A one-dimensional cluster A₂B with contact forces

The real line holds two bosons A of mass 5 and one particle B of mass 1. H = Σpᵢ²/2mᵢ + Σgᵢⱼδ(xᵢ − xⱼ) over three pairs (ħ = 1), where g(AA) = −3 and g(AB) = −1. Is A₂B stable, and where is the bottom E of its spectrum?

Decimal bounds, including those on the margin of stability, are rounded outwards (lower ones down, upper ones up). Percentages come from the printed bounds.

A pair of reduced mass μ has the cusp exp(−κ|x|), with κ = −μg: κ(AA) = 3 × 5/2 = 15/2 and κ(AB) = 1 × 5/6 = 5/6. So A₂ is bound at −½ × 15/2 × 3 = −45/4 and AB is bound at −½ × 5/6 × 1 = −5/12.

Hall–Post: the internal kinetic energy is the sum of the pairs' relative ones with weights (mᵢ + mⱼ)/11, and each weight divides that pair's energy. That gives E ≥ −(45/4)/(10/11) − 2 × (5/12)/(6/11) = −1001/72 ≥ −13.9028.

Barta: E is at least the least Hψ/ψ of any positive ψ. The product ψ of the three cusps cancels every δ, and decays in each gap at the rate a = Σκ of the pairs spanning it. With vᵢ = −∂ᵢ ln ψ/mᵢ, the two orderings up to reflection have
ordering | a | v | Hψ/ψ = −Σ½mv² | probability
AAB | 25/3, 5/3 | −5/3, 4/3, 5/3 | −125/18 − 40/9 − 25/18 = −115/9 | 10/11
ABA | 25/3, 25/3 | −5/3, 0, 5/3 | −125/18 − 125/18 = −125/9 | 1/11
The least value, in ABA, proves E ≥ −125/9 ≥ −13.8889. The probabilities go as 1/Πa, halved for ABA with no separate mirror image, and averaging gives E ≤ −425/33 ≤ −12.8787.

The v need not be a gradient. Squaring ∂ᵢ + mᵢvᵢ proves E ≥ −max Σ½mv² whenever the separation speeds of two neighbours, before and after their exchange, add up to at least −2g: 6 for AA and 2 for AB. The optimum rounds to this, with v reversed and negated in mirror images.
ordering | v | Σ½mv²
AAB | −1.67, 1.33, 1.72 | 12.8737
ABA | −1.61, 0, 1.61 | 12.9605
In AAB, for instance, AA has 2 × 3 = 6 and AB has 0.39 + 1.61 = 2 with ABA. Hence E ≥ −12.9605.

For an upper bound, let the rate in a gap depend freely on the two groups that it separates: a = 8.3 for A–AB and 1.7 for B–A₂.
ordering | probability | v | Σ½mv² | contacts Σga
AAB | 0.9071 | −1.66, 1.32, 1.7 | 12.69 | −24.9 − 1.7 = −26.6
ABA | 0.0929 | −1.66, 0, 1.66 | 13.78 | −8.3 − 8.3 = −16.6
The unrounded entries give E ≤ −12.8799, and sums of 3, 8 and 24 such functions, with identical particles told apart and then symmetrized, give −12.8805, −12.8807 and −12.8807 (0.53 s).

Against E ≤ −12.8807, relative gaps are 7.9% for Hall–Post, 7.8% for Barta and 0.011% for the unrounded v, whose bound is −12.8821 (6 ms). Uncertified, the optimum's multipliers (and the trial state) give probability 0.903 (0.906) to AAB and 0.097 (0.094) to ABA, while ⟨δ⟩ is 7.55 (7.55) for AA and 1.56 (1.56) for AB.

Thresholds are −45/4 for B + A₂ and −5/12 for A + AB. So A₂B is stable, by at least 1.6307 and at most 1.6321, against B + A₂.